A wire network of eight cells at flux 1/4 per square

1 · · ·
1 2 2 3
4 5 6 7
8 · · ·

Equal digits mark the unit squares of one cell, and thin wires follow the cells' outlines. With f = 1/4 flux quanta per square, bound the lowest eigenvalue λ of (−i d/ds − a)², where a is the vector potential along a wire and junctions are Kirchhoff. In a superconductor, λ sets the Little–Parks shift of Tc.

Bounds are rounded outwards (lower ones down, upper ones up). Percentages come from the printed bounds.

From the picture's lower left corner, the junctions are at A(1, 3), B(3, 3), C(0, 2), D(1, 2), E(2, 2), F(3, 2), G(4, 2), H(0, 1), I(1, 1), J(2, 1), K(3, 1). A ring of length P whose flux is δ from an integer costs at least (2πδ/P)². Share out each wire's kinetic energy among rings:

cells enclosed | wires | P | flux | level | share | share×level ≥
1 | AC AD CD | 6 | 1/2 | π²/36 | 2/5 | 0.109
2 | AB AD BF DE EF | 6 | 1/2 | π²/36 | 2/5 | 0.109
3 | BF BG FG | 4 | 1/4 | π²/64 | 1/5 | 0.030
5 | DE DI EJ IJ | 4 | 1/4 | π²/64 | 1/10 | 0.015
7 | FG FK GK | 4 | 1/4 | π²/64 | 1/10 | 0.015
8 | HI HI′ | 4 | 1/4 | π²/64 | 1/2 | 0.077
1, 4 | AC AD CH DI HI | 8 | 3/4 | π²/256 | 1/10 | 0.003
3, 7 | BF BG FK GK | 6 | 1/2 | π²/36 | 3/10 | 0.082
4, 5 | CD CH DE EJ HI IJ | 6 | 1/2 | π²/36 | 1/5 | 0.054
4, 8 | CD CH DI HI′ | 6 | 1/2 | π²/36 | 1/5 | 0.054
5, 6 | DE DI EF FK IJ JK | 6 | 1/2 | π²/36 | 1/5 | 0.054
6, 7 | EF EJ FG GK JK | 6 | 1/2 | π²/36 | 3/10 | 0.082
1, 2, 3, 4 | AB AC BG CH DE DI EF FG HI | 14 | 3/2 | π²/196 | 1/10 | 0.005
1, 2, 5, 6 | AB AC BF CD DI FK IJ JK | 12 | 3/2 | π²/144 | 1/10 | 0.006
2, 3, 4, 5, 6 | AB AD BG CD CH FG FK HI IJ JK | 12 | 3/2 | π²/144 | 1/10 | 0.006
1, 2, 3, 4, 5, 6, 7, 8 | AB AC BG CH GK HI′ IJ JK | 16 | 5/2 | π²/256 | 3/10 | 0.011

No wire's shares may exceed 1 in all, and each wire collects share×level from every ring through it. The phase θ is for later.

wire | cells beside it | ℓ | θ = 2πf∫x dy | share used | cost per probability
AB | 2 | 2 | 0 | 1 | 0.109 + 0.005 + 0.006 + 0.006 + 0.011 = 0.137
AC | 1 | 4 | π/2 | 1 | 0.109 + 0.003 + 0.005 + 0.006 + 0.011 = 0.134
AD | 1, 2 | 1 | −π/2 | 1 | 0.109 + 0.109 + 0.003 + 0.006 = 0.227
BF | 2, 3 | 1 | −3π/2 | 1 | 0.109 + 0.030 + 0.082 + 0.006 = 0.227
BG | 3 | 2 | −2π | 1 | 0.030 + 0.082 + 0.005 + 0.006 + 0.011 = 0.134
CD | 1, 4 | 1 | 0 | 1 | 0.109 + 0.054 + 0.054 + 0.006 + 0.006 = 0.229
CH | 4 | 1 | 0 | 1 | 0.003 + 0.054 + 0.054 + 0.005 + 0.006 + 0.011 = 0.133
DE | 2, 5 | 1 | 0 | 1 | 0.109 + 0.015 + 0.054 + 0.054 + 0.005 = 0.237
DI | 4, 5 | 1 | −π/2 | 4/5 | 0.015 + 0.003 + 0.054 + 0.054 + 0.005 + 0.006 = 0.137
EF | 2, 6 | 1 | 0 | 1 | 0.109 + 0.054 + 0.082 + 0.005 = 0.250
EJ | 5, 6 | 1 | −π | 3/5 | 0.015 + 0.054 + 0.082 = 0.151
FG | 3, 7 | 1 | 0 | 4/5 | 0.030 + 0.015 + 0.082 + 0.005 + 0.006 = 0.138
FK | 6, 7 | 1 | −3π/2 | 4/5 | 0.015 + 0.082 + 0.054 + 0.006 + 0.006 = 0.163
GK | 7 | 2 | −2π | 1 | 0.015 + 0.082 + 0.082 + 0.011 = 0.190
HI | 4, 8 | 1 | 0 | 1 | 0.077 + 0.003 + 0.054 + 0.005 + 0.006 = 0.145
HI′ | 8 | 3 | π/2 | 1 | 0.077 + 0.054 + 0.011 = 0.142
IJ | 5 | 1 | 0 | 1 | 0.015 + 0.054 + 0.054 + 0.006 + 0.006 + 0.011 = 0.146
JK | 6 | 1 | 0 | 1 | 0.054 + 0.082 + 0.006 + 0.006 + 0.011 = 0.159

The cheapest wire bounds the whole, so λ ≥ 0.133, set by CH. From above, London's trial state has constant modulus. If its phase winds (1, 1, 0, 0, 0, 0, 0, 0) times around the cells, its loop currents 2πj obey Kirchhoff's equations, with lengths as resistances and winding − flux as the source:

6j₁ − j₂ − j₄ = 1 − 1/2
−j₁ + 6j₂ − j₃ − j₅ − j₆ = 1 − 1/2
−j₂ + 4j₃ − j₇ = −1/4
−j₁ + 4j₄ − j₅ − j₈ = −1/4
−j₂ − j₄ + 4j₅ − j₆ = −1/4
−j₂ − j₅ + 4j₆ − j₇ = −1/4
−j₃ − j₆ + 4j₇ = −1/4
−j₄ + 4j₈ = −1/4

Thus j ≈ (0.0769, 0.0503, −0.0766, −0.0888, −0.0974, −0.1010, −0.1069, −0.0847), and Σj×(right side) ≈ 0.2025. Times 4π², over the total length 26, this gives λ ≤ 0.3075. The windings (0, 1, 0, 0, 0, 0, 0, 0) give the next-lowest value, 0.3515.

Solving on each wire gives an exact count. The levels below k² number Σ⌊kℓ/π⌋ plus the negative pivots of the Hermitian matrix with diagonal Σ cot kℓ and off-diagonals −Σexp(iθ)/sin kℓ.

Here every kℓ is below π, so only the pivots count.

k | pivots, A to K | count
0.4937 | 2.09, 2.49, 2.57, 4.52, 4.59, 4.74, 1.31, 1.86, 1.80, 2.25, 0.0051 | 0
0.4938 | 2.09, 2.49, 2.57, 4.52, 4.59, 4.73, 1.31, 1.86, 1.80, 2.25, −0.0088 | 1

The count gives 0.243739 ≤ λ ≤ 0.243839. The rings reach 55% of that upper bound, and London's exceeds it by 26%.

The three methods at this and other fields:

flux f | rings' bound, best shares | λ | London's bound | windings
1/16 | 0.0221 | 0.0394 to 0.0395 | 0.0402 | (0, 0, 0, 0, 0, 0, 0, 0)
1/8 | 0.0686 | 0.135 to 0.136 | 0.161 | (0, 0, 0, 0, 0, 0, 0, 0)
3/16 | 0.0966 | 0.207 to 0.208 | 0.224 | (0, 1, 0, 0, 0, 0, 0, 0)
1/4 | 0.143 | 0.243739 to 0.243839 | 0.308 | (1, 1, 0, 0, 0, 0, 0, 0)
3/8 | 0.0986 | 0.217 to 0.218 | 0.435 | (1, 1, 0, 1, 0, 0, 1, 0)
1/2 | 0.111 | 0.180 to 0.181 | 0.413 | (1, 1, 0, 0, 1, 0, 1, 1)